The transverse-field Ising model on a polyhedron of 2 triangles, 4 quadrilaterals and 2 hexagons, at Γ = 0.5

With Pauli matrices on 11 sites, H = C − Γ Σ Xᵢ and C = Σ J ZᵢZⱼ over 17 bonds:
J = 1 on the path 1–2–…–11, 1–6, 1–8, 2–5, 3–11, 4–11, 7–10, 9–11
Bound the lowest energy E₀.

Bounds are rounded outwards (lower ones down, upper ones up), and the values g(b) are rounded down before they are summed. Errors come from the printed bounds.

C is least, −13, in 4 configurations, such as {1,3,5,7,9} down, which frustrates 4–11, 10–11. So −13 − 11×0.5 = −18.5 ≤ E₀ ≤ −13. Give each site half of its bonds' energy, of size at most ½Σ|J|. Xᵢ anticommutes with that, so E₀ ≥ −10×√(0.5² + 1.5²) − √(0.5² + 2²) ≥ −17.873. That ignores frustration. Sharing out only 0.4C, and bounding the rest by C's minimum, E₀ ≥ −0.6×13 − 10×√(0.5² + 0.6²) − √(0.5² + 0.8²) ≥ −16.554.

No off-diagonal element is positive, so E₀ ≥ min Hψ/ψ over configurations, for any ψ > 0 (Barta). Take ψ = r^(C/2) with r = 0.57. If flipping site i raises C by 2bᵢ, then Hψ/ψ = Σ g(bᵢ) with g(b) = −b/2 − 0.5×0.57ᵇ, which is at least −2.053 at b = 4, −1.593 at 3, −1.163 at 2, −0.785 at 1, −0.5 at 0, −0.378 at −1, −0.539 at −2, −1.2 at −3, −2.737 at −4. The worst configuration at each value of C:
C | configurations | down spins of the worst | Hψ/ψ
−13 | 4 | {1,3,5,7,9} | 8g(3) + 2g(1) + g(0) ≥ −14.814
−11 | 8 | {1,3,4,5,7,9} | 6g(3) + g(2) + 3g(1) + g(−1) ≥ −13.454
−9 | 28 | {1,3,4,5,7,9,10} | g(4) + 4g(3) + 4g(1) + 2g(−1) ≥ −12.321
−7 | 98 | {1,3,5,7} | 6g(3) + 2g(1) + g(−1) + g(−2) + g(−3) ≥ −13.245
−5 | 188 | {1…5,7,9} | 4g(3) + g(2) + 2g(1) + 3g(−1) + g(−3) ≥ −11.439
−3 | 304 | {1,4,5,7} | 3g(3) + 4g(1) + 2g(−1) + g(−2) + g(−3) ≥ −10.414
−1 | 424 | {1,5,7} | 4g(3) + 2g(1) + 2g(−1) + 2g(−3) + g(−4) ≥ −13.835
1 | 398 | {1,2,5,7} | 2g(3) + 3g(1) + 4g(−1) + g(−3) + g(−4) ≥ −10.99
3 | 268 | {1,2,7} | g(3) + 4g(1) + 3g(−1) + 2g(−3) + g(−4) ≥ −11.004
5 | 168 | {1,5} | 2g(3) + 2g(1) + 2g(−1) + 4g(−3) + g(−4) ≥ −13.049
7 | 92 | {1,2,5} | 3g(1) + 4g(−1) + 3g(−3) + g(−4) ≥ −10.204
9 | 46 | {1…10} | g(4) + 4g(−1) + 6g(−3) ≥ −10.765
11 | 20 | {1} | g(3) + 3g(−1) + 6g(−3) + g(−4) ≥ −12.664
17 | 2 | {} | 10g(−3) + g(−4) ≥ −14.737
So Barta's bound is E₀ ≥ −14.814.

The eigenvector certifies −14.06326 ≤ E₀ ≤ −14.06325. It has mean X ≈ 0.29, and weight ≈ 0.85 on the 4 minima of C. Optimized Barta and Rayleigh bounds, with sizes counted after symmetry, and errors from that upper end relative to the 1.06325 that it gains below −13:
  log ψ ∝ C (1 parameter): −14.809 (70%) and −13.767 (28%)
  a weight per bond (6 parameters): −14.490 (40%) and −13.871 (18%)
  + ZᵢZⱼ at distance 2 (13 parameters, 0.1 s): −14.113 (4.7%) and −14.028 (3.3%)
  + all ZᵢZⱼ (18 parameters): −14.094 (2.9%) and −14.044 (1.8%)
  + any function of each bᵢ (23 parameters, 0.3 s): −14.074 (1.0%) and −14.0574 (0.55%)
Minimizing ⟨H⟩ subject only to ⟨O†O⟩ ≥ 0 needs no enumeration. It gives −14.520 (43%; 58 moments) with O spanned by 1 and single Paulis, −14.272 (20%; 127 moments) with bond ZZ too and −14.0666 (0.32%; 826 moments, 0.9 s) with all bond strings.

The two simple lower bounds at other fields, each retuned, with wC shared out among the sites and the rest bounded by C's minimum:
Γ | w | anticommutation ≥ | r | Barta ≥ | E₀ ≤
0.25 | 0.2 | −14.78 | 0.463 | −13.69 | −13.39
1 | 0.75 | −20.11 | 0.6891 | −18.00 | −16.23
3 | 1 | −37.15 | 0.857 | −36.25 | −34.40
10 | 1 | −111.32 | 0.952 | −111.08 | −110.41